A particle in a polyiamond of 33 triangles

·· ·· ·· ·· ·· ▲A ·· ·· ·· ·· ··
·· ▼B ▲C ·· ·· ▼D ▲E ▼F ·· ·· ··
·· ▲G ▼H ▲I ▼J ▲K ▼L ▲M ▼N ·· ··
·· ▼O ▲P ▼Q ▲R ▼S ▲T ▼U ▲V ▼W ▲X
▼Y ▲Z ▼a ·· ▼b ·· ▼c ·· ·· ·· ··
▲d ▼e ▲f ▼g ·· ·· ·· ·· ·· ·· ··

These equilateral triangles of side 1 are joined along their common edges. Bound the lowest eigenvalue λ₁ of the continuum −∇² with hard walls. Where is the particle?

Bounds are rounded outwards (lower ones down, upper ones up), and the tabulated levels μ are rounded down. Gaps come from the printed bounds.

The area is 33√3/4, so Faber–Krahn gives λ₁ ≥ 1.271. Along the three lattice directions, chord lengths ℓ are at most (5, 4, 4) in Q and R; (4, 4, 4) in I and L; (5, 4, 3) in S and U. Each chord costs at least π²/ℓ², |∇ψ|² is 2/3 of the three squared derivatives' sum, and no triangle, listed or not, has a smaller Σ1/ℓ² than the first, so λ₁ ≥ (2π²/3)(1/25 + 1/16 + 1/16) ≥ 1.085.

Crouzeix–Raviart functions are linear on each triangle and match only at edge midpoints. Their lowest level μ obeys μu = 16u − 4s, where s sums u over the other edges of an edge's two triangles. By Collatz–Wielandt, the largest s/u for any positive u on the 35 inner edges bounds μ from below:

edge | u | s | s/u ≤
AD | 9 | 28 | 3.112
BC | 8 | 25 | 3.125
CH | 25 | 8 + 27 + 51 = 86 | 3.440
DE | 28 | 9 + 26 + 60 = 95 | 3.393
EF | 26 | 28 + 60 = 88 | 3.385
EL | 60 | 28 + 26 + 83 + 70 = 207 | 3.450
GH | 27 | 25 + 17 + 51 = 93 | 3.445
GO | 17 | 27 + 32 = 59 | 3.471
HI | 51 | 25 + 27 + 54 + 70 = 176 | 3.451
IJ | 54 | 51 + 70 + 66 = 187 | 3.463
IQ | 70 | 51 + 54 + 61 + 76 = 242 | 3.458
JK | 66 | 54 + 83 + 92 = 229 | 3.470
KL | 83 | 60 + 66 + 92 + 70 = 288 | 3.470
KS | 92 | 66 + 83 + 86 + 83 = 318 | 3.457
LM | 70 | 60 + 83 + 38 + 62 = 243 | 3.472
MN | 38 | 70 + 62 = 132 | 3.474
MU | 62 | 70 + 38 + 66 + 41 = 215 | 3.468
OP | 32 | 17 + 61 + 31 = 109 | 3.407
PQ | 61 | 70 + 32 + 31 + 76 = 209 | 3.427
Pa | 31 | 32 + 61 + 14 = 107 | 3.452
QR | 76 | 70 + 61 + 86 + 47 = 264 | 3.474
RS | 86 | 92 + 76 + 47 + 83 = 298 | 3.466
Rb | 47 | 76 + 86 = 162 | 3.447
ST | 83 | 92 + 86 + 66 + 43 = 287 | 3.458
TU | 66 | 62 + 83 + 43 + 41 = 229 | 3.470
Tc | 43 | 83 + 66 = 149 | 3.466
UV | 41 | 62 + 66 + 13 = 141 | 3.440
VW | 13 | 41 + 4 = 45 | 3.462
WX | 4 | 13 | 3.250
YZ | 7 | 14 + 9 = 23 | 3.286
Za | 14 | 31 + 7 + 9 = 47 | 3.358
Ze | 9 | 7 + 14 + 5 + 5 = 31 | 3.445
de | 5 | 9 + 5 = 14 | 2.800
ef | 5 | 9 + 5 + 2 = 16 | 3.200
fg | 2 | 5 | 2.500

So μ ≥ 16 − 4×66/19 = 40/19, from MN and QR. Liu's bound 1/λ₁ ≤ 1/μ + (0.1893h)² allows for what such functions miss on triangles of side h. With h = 1 it gives λ₁ ≥ 1.957. From above, take a continuous piecewise linear ψ with these values on the lattice with h = 1/2, where dots lie on the wall:

                         ·
                       ·   ·
     ·   ·   ·       ·   0   ·   ·   ·
       ·   1   ·       ·   2   2   ·
         ·   4   ·   ·   ·   6   ·   ·   ·
       ·   7  12  13  14  14  10   4   ·
     ·   6  13  18  20  20  16  10   ·   ·   ·
       ·   7  12  15  16  14  10   4   1   0   ·
 ·   ·   ·   4   ·   6   ·   5   ·   ·   ·   ·   ·
   ·   0   1   ·   ·   ·   ·   ·
     ·   0   ·   ·   ·       ·
   ·   0   0   0   ·
 ·   ·   ·   ·   ·

With Σψ² = 3681 and Σψψ′ = 8782 over neighbouring pairs, λ₁ ≤ 32(11043 − 8782)/(11043 + 8782) ≤ 3.650. On finer meshes, the same two methods give:

h | edges | μ | lower | upper | gap/upper | time
1/2 | 169 | 2.69877 | 2.635 | 3.639 | 28% | 9 ms
1/4 | 734 | 2.9261 | 2.907 | 3.283 | 11% | 20 ms
1/8 | 3052 | 3.0203 | 3.015 | 3.163 | 4.7% | 40 ms
1/16 | 12440 | 3.0594 | 3.058 | 3.119 | 2.0% | 0.4 s (also bounding λ₂ to λ₅)

Given λ₂ ≥ 4.73 from the last mesh, Lehmann–Goerisch with 4549 quartic functions narrows this to 3.08770 ≤ λ₁ ≤ 3.08811.

From the largest down, the probabilities in the best trial state, and in brackets those of the Crouzeix–Raviart eigenvector at h = 1 (both uncertified), are S 15.4% (13.9%), K 14.0% (12.1%), Q 11.6% (8.3%), I 10.0% (6.0%), R 9.0% (9.2%), L 6.8% (9.4%), T 6.4% (8.1%), J 5.5% (4.4%), M 4.8% (6.3%), U 4.7% (6.1%), P 3.5% (3.1%), H 2.9% (2.2%) and the other 21 together 5.4% (10.9%).